Two-mode Rabi model with a Kerr term: fifth level of a sector

A doublet (σz = ±1, σ₊ = σ₋† = |↑⟩⟨↓|) couples to untruncated oscillators a and b. In units of a's quantum,
H = a†a + b†b + 0.5σz + 0.05a†²a² + 0.2(ab + a†b†)(σ₊ + σ₋).
Enclose the fifth-lowest eigenvalue E among the states that H connects to |0,0,↓⟩ (no quanta in a, none in b).

Bounds are rounded outwards (lower ones down, upper ones up). Gaps and percentage errors come from the printed numbers.

abσ₊ annihilates |0,0,↓⟩, and a†b†σ₊ and a†b†σ₋ alternately generate |0,0,↓⟩, |1,1,↑⟩, |2,2,↓⟩, |3,3,↑⟩, |4,4,↓⟩, …. In this chain d(n) = ⟨n|H|n⟩ and β(n) = ⟨n−1|H|n⟩², counting sites from 0.
|2j,2j,↓⟩: d(2j) = 2j + 2j − 0.5 + 0.05(2j)(2j−1) = 0.2j² + 3.9j − 0.5, β(2j) = 0.04(2j)².
|2j+1,2j+1,↑⟩: d(2j+1) = (2j+1) + (2j+1) + 0.5 + 0.05(2j+1)(2j) = 0.2j² + 4.1j + 2.5, β(2j+1) = 0.04(2j+1)².
Thus d = −0.5, 2.5, 3.6, 6.8, 8.1, 11.5, 13, 16.6, … and β = 0, 0.04, 0.16, 0.36, 0.64, 1, 1.44, 1.96, ….

For any weight q > 0, a link can lower the energy by at most qψ(n)² + (β/q)ψ(n−1)², by a completed square. So H ≥ diag R, with R(n) = d(n) − q(n) − β(n+1)/q(n+1) and q(0) = 0. For the tail, q(2j) = 0.5(2j) and q(2j+1) = 0.5(2j+1) give
R(2j) = 0.2j² + 3.9j − 0.5 − 0.5(2j) − 0.08(2j+1) = 0.2j² + 2.74j − 0.58,
R(2j+1) = 0.2j² + 4.1j + 2.5 − 0.5(2j+1) − 0.08(2j+2) = 0.2j² + 2.94j + 1.84.
Beyond site 7, R(n) ≥ R(8) = 13.58 ≥ x = 8.232, so there the pivots of H − x, eliminated inwards by p(n) = d(n) − x − β(n+1)/p(n+1), are at least q(n). From q(8) = 4, rounding down:
p(7): 8.368 − 2.56/4 → 7.728
p(6): 4.768 − 1.96/7.728 → 4.514
p(5): 3.268 − 1.44/4.514 → 2.948
p(4): −0.132 − 1/2.948 → −0.472
p(3): −1.432 + 0.64/0.472 → −0.077
p(2): −4.632 + 0.36/0.077 → 0.043
p(1): −5.732 − 0.16/0.043 → −9.453
p(0): −8.732 + 0.04/9.453 → −8.728
With four negative pivots, Sylvester's law of inertia allows at most four levels below x, so E ≥ 8.232.

Cutting the chain after site 7 can only raise each level (Ritz). At x = 8.234, rounding up:
p(7): 8.366 → 8.366
p(6): 4.766 − 1.96/8.366 → 4.532
p(5): 3.266 − 1.44/4.532 → 2.949
p(4): −0.134 − 1/2.949 → −0.473
p(3): −1.434 + 0.64/0.473 → −0.08
p(2): −4.634 + 0.36/0.08 → −0.134
p(1): −5.734 + 0.16/0.134 → −4.539
p(0): −8.734 + 0.04/4.539 → −8.725
Five are negative, so E < 8.234.

Likewise, with more digits and enough sites to converge, for levels 1 to 6:
level | uncoupled | lower | upper
1 | −0.5 | −0.5135 | −0.5134
2 | 2.5 | 2.3738 | 2.3739
3 | 3.6 | 3.6246 | 3.6247
4 | 6.8 | 6.4751 | 6.4752
5 | 8.1 | 8.2331 | 8.2332
6 | 11.5 | 10.9873 | 10.9874
Levels 2 and 3 stay at least 1.25 apart.

Levels 4 to 6 have the mean spacing D ≈ 2.26. Each row is a separate certificate, whose pivots keep more digits than the worked ones.
last site kept | lower (pivots) | upper (chain cut there) | gap/D | time
4 | 8.18 | 8.50 | 0.14 | 4 ms
5 | 8.219 | 8.257 | 0.017 | 4 ms
6 | 8.2312 | 8.2345 | 0.0015 | 4 ms
7 | 8.23311 | 8.23322 | 4.9e-5 | 3 ms
8 | 8.2331755 | 8.2331788 | 1.5e-6 | 3 ms
9 | 8.233177728 | 8.233177791 | 2.8e-8 | 4 ms

The uncertified eigenvector's largest weights are 67.7% on |4,4,↓⟩, 23.6% on |3,3,↑⟩ and 7.8% on |5,5,↑⟩, with ⟨a†a⟩ ≈ 3.85, ⟨b†b⟩ ≈ 3.85 and ⟨σz⟩ ≈ −0.372. Second-order perturbation theory about site 4 gives 8.1 + 0.64/1.3 − 1/3.4 ≈ 8.298, which is too high by 2.9% of D.